Entropy of the five-colouring problem on a three-dimensional net with coordination 4 and 7

The infinite net has sites A, B and C in each cell (x,y,z). The bonds are A–A(1,0,0), A–B, A–C(0,0,−1), B–B(1,0,0), B–B(0,1,0), B–C, B–C(0,1,0), C–C(1,0,0), C–C(0,1,0) and their translates, where a bare letter means cell 0. Each site has one of the colours a, b, c, d, e, and δᵢⱼ is 1 for equal colours and 0 otherwise. The Boltzmann weight has a factor (1 − δᵢⱼ) for each bond. Z sums these weights on a box of N sites with free boundaries. Bound p = lim (ln Z)/N, the entropy per site.

Bounds are rounded outwards (lower ones down, upper ones up). Gaps and percentages come from the printed numbers.

Label sublattices by x + y mod 3, and give the states a, b, c, d, e independent probabilities (1, 0, 0, 0, 0) on A₀, B₂ and C₁; (0, 1/2, 0, 1/2, 0) on A₁, B₀ and C₂; (0, 0, 1/2, 0, 1/2) on A₂, B₁ and C₀, which breaks no exclusion. No state has an entropy above p, so p ≥ 0.4620.

Order the sites by z, then y, then x, then letter, and write the weight as a product of one factor W per site, which depends on that site and on a few earlier ones, its shield. Summing over the last site turns its W into a number R(shield), and so on backwards, so each site multiplies Z by between min R and max R. Moving a positive factor from some sites in one W to their translates in another leaves p unchanged, and can make R more even. Each site is numbered 0, and its shield 1, 2, … is the first k of its list, but always includes those before the semicolon, with which it interacts.
A: A(−1,0,0), C(0,0,−1); B(0,−1,0), B(−1,0,0), C(1,0,−1), B(1,−1,0), C(−1,0,0), C(0,−1,0), C(2,0,−1)
B: A, B(−1,0,0), B(0,−1,0); B(1,−1,0), C(−1,0,0), C(0,−1,0), C(1,−1,0), B(2,−1,0), C(0,1,−1)
C: B, C(−1,0,0), C(0,−1,0), B(0,−1,0); B(1,−1,0), C(1,−1,0), B(2,−1,0), B(−1,0,0), C(2,−1,0)
Shield states are listed up to permuting the colours. States that break an exclusion within the shield cannot occur, and are left out.

With nothing moved, only the sites that interact with site 0 matter.
A: W = (1 − δ₀₁)(1 − δ₀₂), so R(aa) = 4, R(ab) = 3.
B: W = (1 − δ₀₁)(1 − δ₀₂)(1 − δ₀₃), so R(aaa) = 4, R(aab) = R(aba) = R(abb) = 3, R(abc) = 2.
C: With the exclusion already obeyed on 1–4 and 3–4, W = (1 − δ₀₁)(1 − δ₀₂)(1 − δ₀₃)(1 − δ₀₄), so R(aaab) = R(abab) = 3, R(abcd) = 1, and otherwise R = 2.
Hence 3 × 2 × 1 ≤ e^(3p) ≤ 4 × 4 × 3, and 0.597 ≤ p ≤ 1.291.

At k = 3, move factors from 1,3 of B to 0,3 of A.
A: W = (1 − δ₀₁)(1 − δ₀₂) · (4/3)^δ₀₃, so R(aaa) = 4, R(aab) = 4/3 + 3 = 13/3, R(aba) = R(abb) = 3, R(abc) = 4/3 + 2 = 10/3.
B: W = (1 − δ₀₁)(1 − δ₀₂)(1 − δ₀₃) · (3/4)^δ₁₃, so R(aaa) = R(aab) = R(abb) = 4×3/4 = 3, R(aba) = 3×3/4 = 9/4, R(abc) = 2.
C: With the exclusion already obeyed on 1–4 and 3–4, W = (1 − δ₀₁)(1 − δ₀₂)(1 − δ₀₃)(1 − δ₀₄), so R(aaab) = R(abab) = 3, R(abcd) = 1, and otherwise R = 2.
Hence 3 × 2 × 1 ≤ e^(3p) ≤ 13/3 × 3 × 3, and 0.597 ≤ p ≤ 1.222.

Next, arbitrary moved factors are optimized for each side separately, the lower one by a local search. The upper bound is then the Markov entropy decomposition, which replaces the entropy per site by that of a site given its shield. Gaps are relative to Δ ≈ 0.919, the midpoint of the best bounds.
k | shield states | p ≥ | p ≤ | gap/Δ | time
2 | 14 | 0.597 | 1.291 | 76% | 0.08 s
3 | 17 | 0.597 | 1.222 | 68% | 0.08 s
4 | 27 | 0.597 | 1.169 | 62% | 0.09 s
5 | 74 | 0.597 | 1.058 | 50% | 0.1 s
6 | 225 | 0.737 | 1.008 | 29% | 0.2 s
7 | 741 | 0.792 | 1.001 | 23% | 0.3 s
8 | 2,641 | 0.835 | 0.985 | 16% | 2 s
9 | 10,749 | 0.854 | 0.984 | 14% | 7 s

Adding B(1,−1,0) for A, C(0,−1,0) for B and C(1,−1,0) for C at k = 6 divides the gap by 1.7, while adding B(−1,0,0) for A and B(1,−1,0) for B at k = 4 removes 8.5% of it. The Bethe approximation, 0.9400, is not excluded by the bounds. At k = 6, the upper bound is 1.291 with nothing moved, no better with one-site factors, 1.044 with pairs, 1.012 with triples and 1.008 with four-site factors, as with all factors.